Density-matrix conditions for a ring of 7 sites in the attractive Hubbard model

The seven sites have one orbital each, and the seven bonds are 1–2–…–7 and 1–7. The Hamiltonian is H = −t Σ hᵢⱼ + U Σ nᵢ↑nᵢ↓, where hᵢⱼ = Σσ (c†ᵢσ cⱼσ + h.c.) hops along a bond. Here t = 1 and U = −2, so energies are in units of t.

We bound E₀, the lowest energy of this finite lattice model with seven electrons and any spin, by minimizing ⟨H⟩ under conditions that every two-electron density matrix obeys. The dual solutions are verified in interval arithmetic.

Bounds are rounded outwards (lower ones down, upper ones up, after a tiny safety margin that can shift even round values). Gaps, gains and their percentages come from the printed numbers.

The one-electron levels are −2, −1.247 (twice), 0.445 (twice) and 1.802 (twice), so seven free electrons leave an open shell, with one in the two orbitals at 0.445. The best determinant found gives E₀ ≤ −12.041 and a Lanczos vector of spin 1/2 over 1225 determinants gives E₀ ≤ −12.433, a correlation energy of 0.392.

Averaged over spin rotations and the 14 permutations of the sites that preserve H, the one- and two-electron density matrices have 68 distinct entries, which fix ⟨H⟩ and are tied by ⟨Σnᵢ⟩ = 7 and ⟨c†c(Σnᵢ − 7)⟩ = 0. Condition D asks for ⟨A†A⟩ ≥ 0 for every combination A of products cc, which gives blocks of 28 singlet and 21 triplet pairs. Alone, it lets all 21 electron pairs take the ground state of two electrons with the one-body terms divided by 6. That energy is at least −2.1082 for a singlet and −0.5412 for a triplet, so E₀ ≥ 21×(−2.1082) = −44.2722.

Q does the same for c†c†, and G for c†c less a constant, with 49 charge and 49 spin operators. T1 and T2 ask for ⟨A†A + AA†⟩ ≥ 0 with A made of ccc or of c†cc, in which three-electron terms cancel; T2 has 343 spin-½ and 147 spin-3/2 operators. Symmetry splits the blocks further.

conditions | largest block | seconds | E₀ ≥ | gap/correlation energy
DQ | 16 | 0.04 | −42.001 | 7543%
DG | 25 | 0.1 | −12.948 | 131%
DQG | 25 | 0.1 | −12.860 | 109%
DQG + T1 | 56 | 0.2 | −12.655 | 57%
DQG + T2 terms within a bond | 25 | 0.1 | −12.860 | 109%
DQG + T2 terms on any two sites | 67 | 0.2 | −12.856 | 108%
DQG + T1 + T2 | 172 | 2.0 | −12.594 | 41%
DQG at Sᶻ = ½, without the spin average | 49 | 0.3 | −12.573 | 36%

The optima found violate the missing conditions by these lowest eigenvalues, for A with a unit vector of coefficients over distinct products of spin orbitals.

optimum | Q (singlet, triplet) | G (charge, spin) | T1 (spin ½, 3/2) | T2 (spin ½, 3/2)
D | −0.66, −0.58 | −3.9, −4.6 | −1.3, −1.2 | −4.6, −4.6
DQ | imposed | ≈ 0, −2.5 | −0.50, −0.50 | −2.5, −2.5
DG | −0.11, −0.014 | imposed | −0.10, −0.060 | −0.14, −0.066
DQG | imposed | imposed | −0.040, −0.045 | −0.026, −0.022
DQG + T1 | imposed | imposed | imposed | −0.012, −0.011

A most violated T2 operator at the DQG optimum has 0%, 64% and 36% of its weight on one, two and three sites. Of the 0.266 that T1 and T2 gain together, T1 alone brings 77% and T2 within bonds 0%. Taking one block out of DQG lowers its unrounded bound by 29.141 for G's spin block, 0.056 for Q's singlets, 0.054 for D's triplets, 0.048 for G's charge block, 0.018 for D's singlets and 0.013 for Q's triplets. Some of the uncertified optimal moments compare with the symmetry-averaged trial state's as follows.

moment | DQ | DQG | all five | trial state
⟨n₁↑n₁↓⟩ | 3.000 | 0.361 | 0.338 | 0.309
⟨h₁₂⟩ | 0.000 | 1.115 | 1.122 | 1.159
⟨S₁·S₂⟩ | 0.000 | −0.082 | −0.086 | −0.090
natural occupation 3 | 1.000 | 1.895 | 1.895 | 1.941
natural occupation 4 | 1.000 | 0.565 | 0.566 | 0.533
natural occupation 5 | 1.000 | 0.565 | 0.566 | 0.533

As U varies, the first three rungs give these lower bounds.

U | best determinant | trial spin | E₀ ≤ | DQ | DG | DQG | last gap/correlation energy
−4 | −16.108 | 1/2 | −17.108 | −84.001 | −18.411 | −18.325 | 122%
1 | −6.841 | 1/2 | −6.955 | −7.310 | −7.051 | −7.031 | 67%
2 | −5.188 | 1/2 | −5.639 | −6.529 | −5.915 | −5.874 | 52%
4 | −2.905 | 1/2 | −3.825 | −5.492 | −4.369 | −4.307 | 52%
8 | −1.488 | 1/2 | −2.178 | −4.273 | −2.770 | −2.714 | 78%
16 | −0.748 | 1/2 | −1.134 | −3.040 | −1.548 | −1.515 | 99%